Torsional levels of 3-acetylfuran

Let φ be the O–C–C–C(also bonded to H and O) dihedral angle of 3-acetylfuran (SMILES CC(=O)c1ccoc1). In cm⁻¹, on 2π-periodic functions,

H = −F d²/dφ² + V, F = 0.654, V = 1223 + 63 cos φ − 1156 cos 2φ + 45 cos 3φ + 41 cos 4φ.

V was fitted to MP2/def2-TZVP energies along a relaxed scan (rms error 5 cm⁻¹), and F to the inverse reduced moment of inertia; the rounded numbers define H. Let E₀ < E₁ < … be the levels whose states are even in φ. Bound the ground level E₀ and the spacings above it, and find what they prove about the shape of 3-acetylfuran. All claims are about this model, not about experiment.

Bounds, including derived ones, the tabulated min U and any figure marked "at least", are rounded outwards (lower ones down, upper ones up). Percentages come from the printed numbers.

Between 0° and 180°, V peaks at 91° (2420.5). The well at 0° has V = 216.000 and V″ = 3500.00, so its harmonic quantum is √(2·0.654·3500.00) = 67.661 and its harmonic ground level 249.831. The well at 180° has V = 0.000 and V″ = 4436.00, so its harmonic quantum is √(2·0.654·4436.00) = 76.173 and its harmonic ground level 38.087.

For any S(φ), Barta's inequality with exp S gives E₀ ≥ min U, where U = V − 0.654(S″ + S′²). A cosine series S makes U a polynomial in cos φ, whose minimum is checked by Sturm's theorem.

S = −58.04 cos φ gives U ≈ 121.4542 + 25.0418 cos φ − 54.4542 cos 2φ + 45.0000 cos 3φ + 41.0000 cos 4φ, with the minima 66 at 45° and 37.9414 at 175°.

S = −58.457 cos φ − 0.103 cos 2φ gives a U with the minima 38.0082 at 48° and 37.9437 at 175°.

S = −58.6203009 cos φ + 0.7373521 cos 2φ + 0.38899508 cos 3φ gives a U with the minima 37.976965 at 171° and 37.976965 at 180°.

cosines in S | best min U found | distance to the upper bound 37.976976, relative to the zero-point energy 38.0 | time
1 | 37.941 | 0.095% | 90 ms
2 | 37.943 | 0.089% | 100 ms
3 | 37.976964 | 3.2×10⁻⁵% | 200 ms

Excited levels need another argument. Keep cos mφ for m ≤ M. Within the omitted waves H ≥ 0.654m², and only the first 4 of them couple back, so a finite matrix bounds every level from below. That floor passes E₂ only from m ≈ √(249.8/0.654) = 19.5. The upper ends are Ritz values, and the results after this table use M = 48. Rows that would repeat the one above are left out.

M | E₀ | E₂ | time
8 | [−253, 70] | [79, 527] | 7 ms
16 | [−120, 39] | [41, 251] | 10 ms
24 | [37.918, 37.982] | [183, 250] | 20 ms
32 | [37.976969, 37.976978] | [249.777804, 249.777807] | 30 ms
40 | [37.976975, 37.976976] | [249.777805, 249.777806] | 40 ms

In this table Barta's bound with 3 cosines is passed at M = 32. The lowest harmonic level, 38.087, is too high by at least 0.10.

With E₁ in [188.9879, 188.9880], the spacing E₁ − E₀ is 151.01 to 151.02. The same truncation works in the other sector, where the bounds are subtracted before rounding. Among sin mφ, the lowest level is 75.731 to 75.732 above E₀. E₀ is about 2382.5 below the lowest peak, at 91°.

Which levels belong to the well at 0°? A Ritz vector's residual, over the certified distance to the neighbouring levels, bounds the error in any probability (Davis–Kahan), here by 2×10⁻⁶. The weights from 0° to 91°, with its symmetric images, are:

level | energy | weight
E₀ | [37.976975, 37.976976] | ≤ 0.001
E₁ | [188.9879, 188.9880] | ≤ 0.001
E₂ | [249.777805, 249.777806] | ≥ 0.999

So E₂ is the first of these levels to lie mostly in that range, and it is below the well's rim, 2420.5. That conformer of 3-acetylfuran is 211.80 to 211.81 cm⁻¹ above the ground level. Against the well at 180°, the minima alone would say 216.00, and the harmonic levels 211.74.

Gaps and ratios use the printed bounds unless stated. Intermediate decimals and uncertified values are each rounded from full precision, but the harmonic levels and the differences between wells use the printed ones.